Temple's bound for HeH₅⁶⁺ as a piece of the simple cubic lattice

Nuclei 1–6, of charges 1, 2, 1, 1, 1, 1, are fixed at (0,0,0), (0,0,1), (0,1,1), (1,1,1), (2,1,0) and (2,1,1). An electron in ℝ³, at distances r₁, …, r₆ from them, has H = −½Δ − 1/r₁ − 2/r₂ − 1/r₃ − 1/r₄ − 1/r₅ − 1/r₆ in atomic units. We enclose its ground energy E from a trial function's mean ⟨H⟩ and variance σ².

Bounds are rounded outwards (lower ones down, upper ones up), and gaps come from the printed numbers. Each basis's ⟨H⟩ and Eckart's numerator are rounded up, and ρ and Eckart's denominator down.

The point group is C₁, and no two sites are equivalent. The distances, which the sums use unrounded, are
site | to 1 | to 2 | to 3 | to 4 | to 5 | to 6 | others' charge/distance, summed | ⟨H⟩ in its 1s orbital
1 | 0 | 1 | 1.41 | 1.73 | 2.24 | 2.45 | 4.14 | −3.92
2 | 1 | 0 | 1 | 1.41 | 2.45 | 2.24 | 3.56 | −5.44
3 | 1.41 | 1 | 0 | 1 | 2.24 | 2 | 4.65 | −4.20
4 | 1.73 | 1.41 | 1 | 0 | 1.41 | 1 | 4.70 | −4.31
5 | 2.24 | 2.45 | 2.24 | 1.41 | 0 | 1 | 3.42 | −3.49
6 | 2.45 | 2.24 | 2 | 1 | 1 | 0 | 3.80 | −3.69

If ρ is at most the next level, then ⟨(H−E)(H−ρ)⟩ ≥ 0, so E ≥ ⟨H⟩ − σ²/(ρ − ⟨H⟩) once ⟨H⟩ < ρ. Birman–Schwinger with N Sturmian shells on each of the 6 sites and a bounded tail certifies these floors under the first three levels:
N | lowest | second | third | time
2 | −7.09 | −5.45 | −4.97 | 30 ms
4 | −5.96 | −4.59 | −3.79 | 70 ms
6 | −5.82 | −4.50 | −3.71 | 0.3 s
8 | −5.791 | −4.473 | −3.687 | 2.1 s
So take ρ = −4.48.

As a first trial function u, add up
2e^(−4r₁²);
2e^(−0.5r₂²) + 10e^(−4r₂²);
3e^(−4r₃²);
2e^(−0.5r₄²) + 2e^(−4r₄²);
−e^(−0.5r₆²) + e^(−4r₆²).
With T = −½Δ and V = T − H, normalized u has ⟨T⟩ = 1.89, ⟨V⟩ = 7.38, ‖Tu‖² = 12.83, 2⟨Tu,Vu⟩ = 43.71 and ⟨V²⟩ = 67.07. So ⟨H⟩ is in [−5.49, −5.48] and σ² = ‖Hu‖² − ⟨H⟩² ≈ 12.83 − 43.71 + 67.07 − 30.09, from unrounded integrals, is at most 6.11, which gives E ≥ −5.49 − 6.11/1 ≥ −11.6.

Now give each site Gaussians with exponents 0.1×2.5ʲ, j = 0–31 for s, 1–10 for p, 1–6 for d and 2–4 for f; the interval integrals take 19 s. Temple uses the Ritz vector, and Lehmann's bound is Temple's maximized over the basis, which grows in j or in angular momentum, whichever gives the smaller σ². The split is the percentage of σ² within 0.06 of a site, from 0.06 to 0.6, and beyond 0.6 (uncertified).
basis | size | ⟨H⟩ | σ² ≤ | split | Temple | Lehmann | its gap/(−E)
s, j≤3 | 24 | −5.556 | 4.33 | 37/52/11 | −9.59 | −8.21 | 46%
s, j≤6 | 42 | −5.698 | 2.99 | 78/17/5 | −8.16 | −7.05 | 23%
s, j≤10 | 66 | −5.703 | 0.872 | 60/22/18 | −6.42 | −6.27 | 9.8%
s, j≤15 | 96 | −5.703 | 0.407 | 14/47/39 | −6.04 | −6.01 | 5.3%
sp, j≤15 | 276 | −5.7659 | 0.0674 | 78/11/11 | −5.819 | −5.811 | 0.78%
sp, j≤20 | 306 | −5.7659 | 0.0208 | 27/36/37 | −5.783 | −5.781 | 0.26%
spd, j≤20 | 486 | −5.76703 | 0.00587 | 90/5/5 | −5.7716 | −5.7714 | 0.076%
spd, j≤25 | 516 | −5.767039 | 0.00115 | 49/26/25 | −5.76794 | −5.76785 | 0.014%
spdf, j≤25 | 642 | −5.767059 | 0.000637 | 86/8/6 | −5.76756 | −5.76754 | 0.0083%
spdf, j≤31 | 678 | −5.7670599 | 0.000135 | 33/40/27 | −5.767165 | −5.767150 | 0.0016%
In the last row Temple's bound is 0.000135/1.29 ≈ 0.00010 under ⟨H⟩, and beats the Sturmian floor −5.791.

Raising the top exponent from 9.1×10⁶ to 8.9×10⁸ divides σ² by 5.1 and lifts Temple's bound by 0.0037, while the unrounded ⟨H⟩ moves by less than 10⁻⁹. A missing cusp costs variance in proportion to (charge × ψ)² at the site. The best ψ has |ψ| = 0.38 at {1}, |ψ| = 1.4 at {2}, |ψ| = 0.53 at {3}, |ψ| = 0.37 at {4}, |ψ| = 0.057 at {5} and |ψ| = 0.097 at {6}, which, counting every site, predicts shares of 2%, 93%, 3%, 2%, <1% and <1%; within 0.06 of the sites, the row spd, j≤20 has 2%, 93%, 3%, 2%, <1% and <1%. In the row s, j≤6, Lehmann's vector cuts Temple's error, measured from −5.7670599, 1.9-fold although only 65% of it is the wanted state; 32% is the last row's second Ritz state, at −4.46.

Leaving out some of the 678 functions moves the two unrounded bounds as follows:
left out | ⟨H⟩ rises by | Lehmann falls by
j>10 | 2.0×10⁻⁵ | 0.19
exponents up to 0.25 | 2.2×10⁻⁶ | 1.3×10⁻⁵
p | 0.0012 | 0.024
d | 0.00064 | 0.0063
f | 2.0×10⁻⁵ | 0.00031
those on {1} | 0.0032 | 0.038
those on {2} | 0.095 | 0.11
those on {3} | 0.0047 | 0.10
those on {4} | 0.0027 | 0.0069
those on {5} | 8.4×10⁻⁵ | 0.00043
those on {6} | 0.00017 | 0.00065

With ρ = −5.45 from N = 2, Temple's last gap would be 0.00043 in place of 0.00010. Lehmann's method with two levels under ρ = −3.69 gives E ≥ −5.767116. Its floor for the second level, with the second Ritz value, puts that level in [−4.456260, −4.456173], which is [1.31079, 1.31095] above E. By Eckart's inequality, at most (⟨H⟩ − E)/(ρ − E) ≤ 5.7×10⁻⁵/1.28 ≤ 4.5×10⁻⁵ of the last Ritz vector's squared norm lies outside the true state. Altogether −5.767116 ≤ E ≤ −5.7670599.